The bottom of a frustrated band on an infinite decorated chain of four sites per cell

The operator cᵢ† puts a particle on site i. H is the sum of h over all shifts of the site numbers by multiples of 4. Enclose the lowest one-particle energy E₀ for
  (a) h = (c₁†c₂ − c₁†c₅ − c₂†c₃ − c₂†c₄ − c₂†c₅ − c₃†c₄ − c₄†c₇ + h.c.) + 2c₂†c₂
  (b) h = (−2c₁†c₂ − c₁†c₅ − 2c₂†c₃ − c₂†c₄ − c₂†c₅ − 2c₃†c₄ + c₄†c₇ + h.c.) − c₂†c₂ − c₃†c₃ − c₄†c₄
  (c) h = (−c₁†c₂ + c₁†c₅ + c₂†c₃ − 2c₂†c₄ − 2c₂†c₅ − 2c₃†c₄ − c₄†c₇ + h.c.) + 2c₂†c₂ + 2c₄†c₄
  (d) h = (−c₁†c₂ − c₁†c₅ − 2c₂†c₃ − 2c₂†c₄ + 2c₂†c₅ − c₃†c₄ − c₄†c₇ + h.c.) + c₁†c₁ + c₃†c₃ + c₄†c₄

Bounds, including intermediate ones, are rounded outwards (lower ones down, upper ones up). Percentages come from the rounded numbers as printed.

(a) For amplitudes that gain a phase z = exp(ik) per cell, H becomes
  [−z − z⁻¹, 1 − z⁻¹, 0, 0]
  [1 − z, 2, −1, −1]
  [0, −1, 0, −1 − z⁻¹]
  [0, −1, −1 − z, 0]
Making every hopping negative can only lower E₀, as replacing ψ by |ψ| shows. The least ratio Hψ/ψ of any positive ψ is then a lower bound (Barta). With all hoppings negative and z = 1, (8, 5, 4, 4) goes to (−26, −14, −13, −13), so E₀ ≥ −13/4 = −3.25.

With the true signs, and x = cos k in [−1, 1], the leading minors of H + 2.5 are
  −2x + 2.5 ≥ 0.5, least at x = 1
  −7x + 9.25 ≥ 2.25, least at x = 1
  −15.5x + 20.625 ≥ 5.125, least at x = 1
  18x² − 39.25x + 21.8125 ≥ 0.5625, least at x = 1
The last is never negative and the others are positive, so by Sylvester's criterion E₀ ≥ −2.5. But det(H + 2.4) = 17.6x² − 33.888x + 15.8656 is −0.4224 at x = 1, so a level lies below −2.4.

Hence −2.5 ≤ E₀ ≤ −2.4, a gap of 3.4% of the upper bound's depth below the spectrum's mean (at 1/2). Numerically (uncertified) E₀ ≈ −2.4495, so the lower bound has 51% of the slack.

(b) Now H(z) is
  [−z − z⁻¹, −2 − z⁻¹, 0, 0]
  [−2 − z, −1, −2, −1]
  [0, −2, −1, −2 + z⁻¹]
  [0, −1, −2 + z, −1]
With all hoppings negative and z = 1, (7, 9, 8, 7) goes to (−41, −53, −47, −40), so E₀ ≥ −53/9 ≥ −5.89.

With the true signs, the leading minors of H + 5.3 are
  −2x + 5.3 ≥ 3.3, least at x = 1
  −12.6x + 17.79 ≥ 5.19, least at x = 1
  −46.18x + 55.297 ≥ 9.117, least at x = 1
  −58.4x² − 18.614x + 83.6371 ≥ 6.6231, least at x = 1
So E₀ ≥ −5.3. But det(H + 5.2) = −57.6x² − 10.576x + 62.0576 is −6.1184 at x = 1, so a level lies below −5.2.

Hence −5.3 ≤ E₀ ≤ −5.2, a gap of 2.2% of the upper bound's depth below the spectrum's mean (at −3/4). Numerically E₀ ≈ −5.2496, so the lower bound has 50% of the slack.

(c) Now H(z) is
  [z + z⁻¹, −1 − 2z⁻¹, 0, 0]
  [−1 − 2z, 2, 1, −2]
  [0, 1, 0, −2 − z⁻¹]
  [0, −2, −2 − z, 2]
With all hoppings negative and z = 1, (5, 4, 3, 3) goes to (−22, −16, −13, −11), so E₀ ≥ −22/5 = −4.4.

With the true signs, the leading minors of H + 2.4 are
  2x + 2.4 ≥ 0.4, least at x = −1
  4.8x + 5.56 ≥ 0.76, least at x = −1
  9.52x + 10.944 ≥ 1.424, least at x = −1
  −11.2x² + 2.048x + 16.5136 ≥ 3.2656, least at x = −1
So E₀ ≥ −2.4. But det(H + 2.3) = −10.4x² + 1.134x + 11.2621 is −0.2719 at x = −1, so a level lies below −2.3.

Hence −2.4 ≤ E₀ ≤ −2.3, a gap of 3.0% of the upper bound's depth below the spectrum's mean (at 1). Numerically E₀ ≈ −2.3085, so the lower bound has 92% of the slack.

(d) Now H(z) is
  [1 − z − z⁻¹, −1 + 2z⁻¹, 0, 0]
  [−1 + 2z, 0, −2, −2]
  [0, −2, 1, −1 − z⁻¹]
  [0, −2, −1 − z, 1]
With all hoppings negative and z = 1, (4, 5, 3, 3) goes to (−19, −24, −13, −13), so E₀ ≥ −24/5 = −4.8.

With the true signs, the leading minors of H + 3.6 are
  −2x + 4.6 ≥ 2.6, least at x = 1
  −3.2x + 11.56 ≥ 8.36, least at x = 1
  −6.72x + 34.776 ≥ 28.056, least at x = 1
  22.4x² − 31.632x + 15.4096 ≥ 4.2423, least at x ≈ 0.706
So E₀ ≥ −3.6. But det(H + 3.5) = 22x² − 24.25x − 1.8125 is −8.4425 at x = 0.6, so a level lies below −3.5.

Hence −3.6 ≤ E₀ ≤ −3.5, a gap of 2.4% of the upper bound's depth below the spectrum's mean (at 3/4). Numerically E₀ ≈ −3.5672, so the upper bound has 67% of the slack.